Gap of a frustration-free condensate with 4 modes

N bosons with annihilators a, b, c, d have the Hamiltonian H/N, where H = 2B₁†B₁ + B₂†B₂ + B₃†B₃ + B₄†B₄ + 2B₅†B₅ and
B₁ = 4ac − b²
B₂ = 2ad − b²
B₃ = 2bc − bd
B₄ = 4c² − d²
B₅ = 2cd − d²
Bound the least nonzero level Δ as N → ∞.

All bounds are rounded outwards (lower ones down, upper ones up).

H is a sum of positive terms hᵢⱼ, one for each pair of particles. On monomials in the creation operators it acts by differentiation, and is an integer matrix. It conserves n(b) + 2n(c) + 2n(d). Two particles: H = [[32,0,−16], [0,4,−4], [−8,−2,6]] on ac,ad,b²; H = [[4,−2], [−2,1]] on bc,bd; H = [[32,0,−8], [0,8,−8], [−8,−4,6]] on c²,cd,d²; and H = 0 on any other pair. So a pair term has norm at most 36.265.

Upper bounds. A condensate φ on which every B vanishes has zero energy. Move one boson to an eigenvector of the weighted sum of ∇B∇Bᵀ/|φ|². That state is an eigenstate of H/N up to an error of order 1/√N, so each nonzero eigenvalue x is at least Δ. A search for condensates with low x gave these examples. By amplitudes a:b:c:d,
1:0:0:0 has [[0,0,0,0], [0,0,0,0], [0,0,32,0], [0,0,0,4]], x²(x − 4)(x − 32) = 0, so Δ ≤ 4.
0:0:1:2 has [[48,0,0,0], [0,0,0,0], [0,0,96,−48], [0,0,−48,24]]/5, x²(5x − 48)(x − 24) = 0, so Δ ≤ 48/5.
36:12:1:2 has [[48,−288,1152,288], [−288,1728,−6912,−1728], [1152,−6912,42144,−336], [288,−1728,−336,5352]]/1445, so Δ ≤ 4.115.
1:2:1:2 has [[24,−24,16,4], [−24,24,−16,−4], [16,−16,72,−28], [4,−4,−28,16]]/5, x²(5x − 44)(5x − 92) = 0, so Δ ≤ 44/5.
1:4:4:8 has [[768,−384,128,32], [−384,192,−64,−16], [128,−64,1632,−800], [32,−16,−800,404]]/97, x²(9409x² − 290612x + 1952128) = 0, so Δ ≤ 9.874.

Lower bounds. H² sums products of pair terms that coincide (≥ 0), share one particle (T) or are disjoint (R ≥ 0). If T + tR ≥ κH for n particles and some fixed t, averaging over the n-subsets of N particles gives T + tR(n − 3)/(N − 3) ≥ κH(N − 2)/(n − 2). For large N the left side is at most H², so Δ ≥ κ/(n − 2). For n = 3, κ is the least generalized eigenvalue away from the zero mode. On the classes of connected states on which H acts:
a²c,a²d,ab²: H = [[64,0,−16], [0,8,−4], [−16,−4,6]], T = [[2048,0,−512], [0,32,−16], [−512,−16,136]], (κ − 4)(κ − 32) = 0, κ = 4
abc,abd,b³: H = [[36,−2,−48], [−2,5,−12], [−8,−2,18]], T = [[512,−8,−744], [−8,24,−60], [−124,−10,216]], 11κ² − 212κ + 764 = 0, κ = 4.798
ac²,acd,ad²,b²c,b²d: H = [[96,0,−8,−16,0], [0,44,−8,−4,−16], [−8,−4,14,0,−4], [−16,−2,0,14,−4], [0,−8,−4,−4,8]], T = [[6144,0,−576,−1152,96], [0,832,−352,−128,−176], [−576,−176,128,160,16], [−1152,−64,160,264,−36], [96,−88,16,−36,42]], 71κ⁴ − 6360κ³ + 120616κ² − 342048κ − 398592 = 0, κ = −0.8797
bc²,bcd,bd²: H = [[40,−2,−8], [−4,13,−12], [−8,−6,8]], T = [[544,−80,−56], [−160,128,−88], [−56,−44,58]], 16κ² − 361κ + 1776 = 0, κ = 7.248
c³,c²d,cd²,d³: H = [[96,0,−8,0], [0,48,−8,−24], [−24,−8,22,−24], [0,−8,−8,18]], T = [[6144,0,−640,192], [0,1280,−320,−480], [−1920,−320,608,−432], [192,−160,−144,312]], 7κ³ − 764κ² + 23392κ − 209920 = 0, κ = 16.63
That proves nothing.
For n = 4, t = 1, κ is the least generalized eigenvalue away from the zero mode. On the worst classes of connected states on which H acts:
a³c,a³d,a²b²: H = [[96,0,−16], [0,12,−4], [−24,−6,6]], T + R = [[6144,0,−1024], [0,96,−32], [−1536,−48,272]], (κ − 8)(κ − 64) = 0, κ = 8
a²bc,a²bd,ab³: H = [[68,−2,−48], [−2,9,−12], [−16,−4,18]], T + R = [[3072,−16,−2280], [−16,80,−108], [−760,−36,624]], 19κ² − 1032κ + 7672 = 0, κ = 8.889
a²c²,a²cd,a²d²,ab²c,ab²d,b⁴: H = [[160,0,−8,−16,0,0], [0,80,−8,−4,−16,0], [−8,−4,22,0,−4,0], [−32,−4,0,46,−4,−96], [0,−16,−8,−4,12,−24], [0,0,0,−8,−2,36]], T + R = [[20480,0,−1152,−2688,96,1536], [0,4256,−704,−400,−816,768], [−1152,−352,384,160,−32,96], [−5376,−400,320,2064,12,−4128], [192,−816,−64,12,290,−528], [256,64,16,−344,−44,1080]], κ = 7.441
abc²,abcd,abd²,b³c,b³d: H = [[104,−2,−8,−48,0], [−4,49,−12,−12,−48], [−8,−6,16,0,−12], [−16,−2,0,30,−6], [0,−8,−4,−6,21]], T + R = [[8224,−216,−632,−4584,480], [−432,1592,−488,−348,−1320], [−632,−244,250,528,−36], [−1528,−58,176,1152,−180], [160,−220,−12,−180,378]], κ = 6.012
ac³,ac²d,acd²,ad³,b²c²,b²cd,b²d²: H = [[192,0,−8,0,−16,0,0], [0,116,−8,−24,−4,−16,0], [−24,−8,62,−24,0,−4,−16], [0,−8,−8,30,0,0,−4], [−24,−2,0,0,54,−4,−8], [0,−16,−4,0,−8,24,−16], [0,0,−8,−6,−8,−8,16]], T + R = [[30720,0,−1728,192,−3328,96,256], [0,10368,−1184,−2400,−512,−1584,512], [−5184,−1184,2912,−1680,576,−48,−480], [192,−800,−560,840,64,192,−16], [−4992,−256,288,96,2064,−228,−192], [288,−1584,−48,576,−456,690,−360], [384,256,−240,−24,−192,−180,276]], κ = 5.218
So Δ ≥ 2.60.

Lower bounds on Δ as n grows. Knabe's version uses only the n-particle gap ε and the pair term's norm, and the other columns are κ/(n − 2):
n | largest matrix | gap ε of H ≥ | Knabe (ε − 36.265)/(n − 2) | t = 0 | t = 1 | t = 100 | seconds
3 | 5 | 9.862 | none | fails (≈ −0.88) | fails (≈ −0.88) | fails (≈ −0.88) | 0.02
4 | 7 | 13.9 | none | 2.02 | 2.60 | 3.41 | 0.06
5 | 9 | 17.92 | none | 3.27 | 4 | 4 | 0.09
7 | 15 | 25.95 | none | 4 | 4 | 4 | 0.1
10 | 26 | 37.96 | 0.211 | 4 | 4 | 4 | 0.2
15 | 51 | 57.97 | 1.66 | 4 | 4 | 4 | 0.8
25 | 126 | 97.98 | 2.68 | 4 | 4 | 4 | 12

So Δ = 4 exactly. A worst state (uncertified) at n = 25, t = 100 has mean composition 96:<1:≈0:4%, against 100:0:0:0% for the best condensate above.